Boundary terms in a cluster bound for the spinless t–V model on a branched chain with three sites per cell at n = 1/3

Spinless fermions move on an infinite one-dimensional lattice with sites A, B and C in each cell. Each cell's bonds, with the far end's cell offset in brackets, are of three types:
  α: A–B
  β: A–C
  γ: B–B(1)
Coordination numbers are 2 for A, 3 for B, and 1 for C.

  H = Σ_bonds [−t T_ij + V n_i n_j],

with T_ij = c†_i c_j + h.c. and n_i = c†_i c_i. Here t = 1 and V = 1. There are n = 1/3 fermions per site, or 1 per cell, and e is the ground-state energy per site.

Take the cluster A0 B0 C0 A1 B1 C1 A2 B2 C2, with sites numbered 1 to 9 in that order. Sites are named by position, so B1 is site B of cell 1. Which equalities between the means of equivalent operators raise its lower bound on e most, starting from equal weights?

Bounds are rounded outwards (lower ones down, upper ones up). Gaps and percentages come from the printed numbers.

Averaging a ground state over the lattice's symmetries keeps its energy and gives equivalent terms equal means. So if a cluster operator h has the same total coefficient, for each type of term, as one cell of H − μ Σ n_i, then 3e − μ = ⟨h⟩, which is at least the lowest level λ of h over all sectors of particle number. Each bound has its own best μ, and a cluster's means refer to a mixture of the lowest states of h with the right density. The cluster has the bonds α 12 45 78, β 13 46 79, γ 25 58. Equal weights give
  h = −(1/3)(T_12 + T_13 + T_45 + T_46 + T_78 + T_79) − 0.5(T_25 + T_58) + (1/3)(n_1 n_2 + n_1 n_3 + n_4 n_5 + n_4 n_6 + n_7 n_8 + n_7 n_9) + 0.5(n_2 n_5 + n_5 n_8) − μ[(1/3)(n_1 + n_2 + n_3 + n_4 + n_5 + n_6 + n_7 + n_8 + n_9)],
and e ≥ −0.5394 at μ ≈ −0.40. The largest sector has 126 states. Some of the means that should agree are (uncertified)
  T_12 0.573, T_45 0.528;
  n_1 n_2 0.032, n_4 n_5 0.049;
  T_13 0.692, T_46 0.595;
  n_1 0.441, n_4 0.365;
  n_2 0.283, n_5 0.364;
  n_3 0.282, n_6 0.261.

Upper bounds come from trial states. Uncorrelated sites, filled at random, have energy 1/9. A Hartree–Fock state with about equal densities on equivalent sites gives e ≤ −0.5053. A matrix-product state of bond dimension 16 gives e ≤ −0.5088. A gap is the distance from a lower bound to −0.5088, relative to the energy 1/9 + 0.5088 ≈ 0.6199 gained over the uncorrelated sites.

If operators F and G are equivalent in the lattice, a multiple of F − G may be added to h, and the best one forces ⟨F⟩ = ⟨G⟩. Below, operators are averaged over the permutations generated by (1 7)(2 8)(3 9). For the five types of operator whose means disagree most, among simple ones on up to three orbitals, imposing just the most violated relation gives
  T_13 − T_46, with mean 0.097: e ≥ −0.5391;
  n_5 T_13 − n_2 T_46, with mean 0.087: e ≥ −0.5386;
  n_5 − n_2, with mean 0.081: e ≥ −0.5382;
  n_1 − n_4, with mean 0.076: e ≥ −0.5386;
  T_23 − T_56, with mean 0.067: e ≥ −0.5385.
Each step below makes such trials and keeps the best, reoptimizing all coefficients. An arrow is a translation, and ~ another symmetry.
step | F | G | their sites | ⟨F⟩, ⟨G⟩ before | both after | lower bound | its rise as a share of the starting gap
1 | n_5 | n_2 | B1 → B0 | 0.364, 0.283 | 0.316 | −0.5382 | 3.9%
2 | T_12 | T_45 | A0 B0 → A1 B1 | 0.618, 0.491 | 0.573 | −0.5342 | 13%
3 | T_23 | T_56 | B0 C0 → B1 C1 | 0.437, 0.298 | 0.379 | −0.5284 | 19%
4 | T_24 | T_15 | B0 A1 ~ A0 B1 | 0.289, 0.087 | 0.139 | −0.5224 | 20%
5 | n_3 T_25 | n_6 T_25 | C0 B0 B1 ~ C1 B0 B1 | 0.125, 0.109 | 0.119 | −0.5223 | 0.3%
6 | n_4 n_5 | n_1 n_2 | A1 B1 → A0 B0 | 0.040, 0.033 | 0.037 | −0.5221 | 0.7%
7 | n_4 T_13 | n_1 T_46 | A1 A0 C0 ~ A0 A1 C1 | 0.278, 0.273 | 0.276 | −0.5220 | 0.3%

At step 3 the largest mismatch, 0.169 between T_13 and T_46, would have gained 0.0029, against 0.0058 for the one kept. Steps 3, 4, 5 and 7 bring in operators that h did not contain. Rounded to three decimals, the final certificate, at μ = −0.751, adds to h
  0.595(n_5 − n_2) + 0.424(T_12 − T_45) + 0.199(T_23 − T_56) + 0.192(T_24 − T_15) + 0.009(n_3 T_25 − n_6 T_25) + 0.233(n_4 n_5 − n_1 n_2) + 0.04(n_4 T_13 − n_1 T_46).
With 0, 1, 2, … fermions the lowest levels are about 0.00, −0.67, −0.75, −0.815, −0.813, −0.69, 0.17, 1.22, 2.27, 5.25. The proved minimum gives e ≥ [−0.8150 − 0.751]/3 = −0.5220.

Optimizing the weights of H's terms imposes 7 relations and gives −0.5238. Whole families add to that:
family | more relations | lower bound | share of that gap closed
+ n_k T_ij | 30 | −0.5219 | 13%
+ T_ij | 4 | −0.5220 | 12%
+ n_k n_i n_j | 10 | −0.5225 | 8.7%
+ n_i n_j | 4 | −0.5232 | 4.0%
+ the families on up to two orbitals together | 8 | −0.5220 | 12%
+ the families on up to three orbitals together | 48 | −0.5219 | 13%
The single families' largest mismatches at the optimized weights are n_1 T_34 0.006 against n_4 T_16 −0.033; T_34 −0.164 against T_16 −0.269; n_3 n_4 n_5 0.008 against n_1 n_2 n_6 0.005; n_3 n_4 0.115 against n_1 n_6 0.098.
The last row took 0.4 s from a warm start, and the seven chosen relations reach 99.4% of its gain over their starting point.

The gap 0.0131 of the best bound splits among the terms of H by the difference of their uncertified means:
term | coefficient per site | mean in the bound | in the best trial state | part of the gap
T_ij on α bonds | −1/3 | 0.5426 | 0.5967 | −0.0180
n_i n_j on α bonds | 1/3 | 0.0366 | 0.0264 | −0.0034
T_ij on β bonds | −1/3 | 0.6911 | 0.6915 | −0.0001
n_i n_j on β bonds | 1/3 | 0.0025 | 0.0021 | −0.0001
T_ij on γ bonds | −1/3 | 0.4012 | 0.3067 | 0.0315
n_i n_j on γ bonds | 1/3 | 0.0303 | 0.0399 | 0.0032

Result: −0.5219 ≤ e ≤ −0.5088, a gap of 2.1%. The lower bound comes from adding the family n_k T_ij, by a separate certificate that is not shown.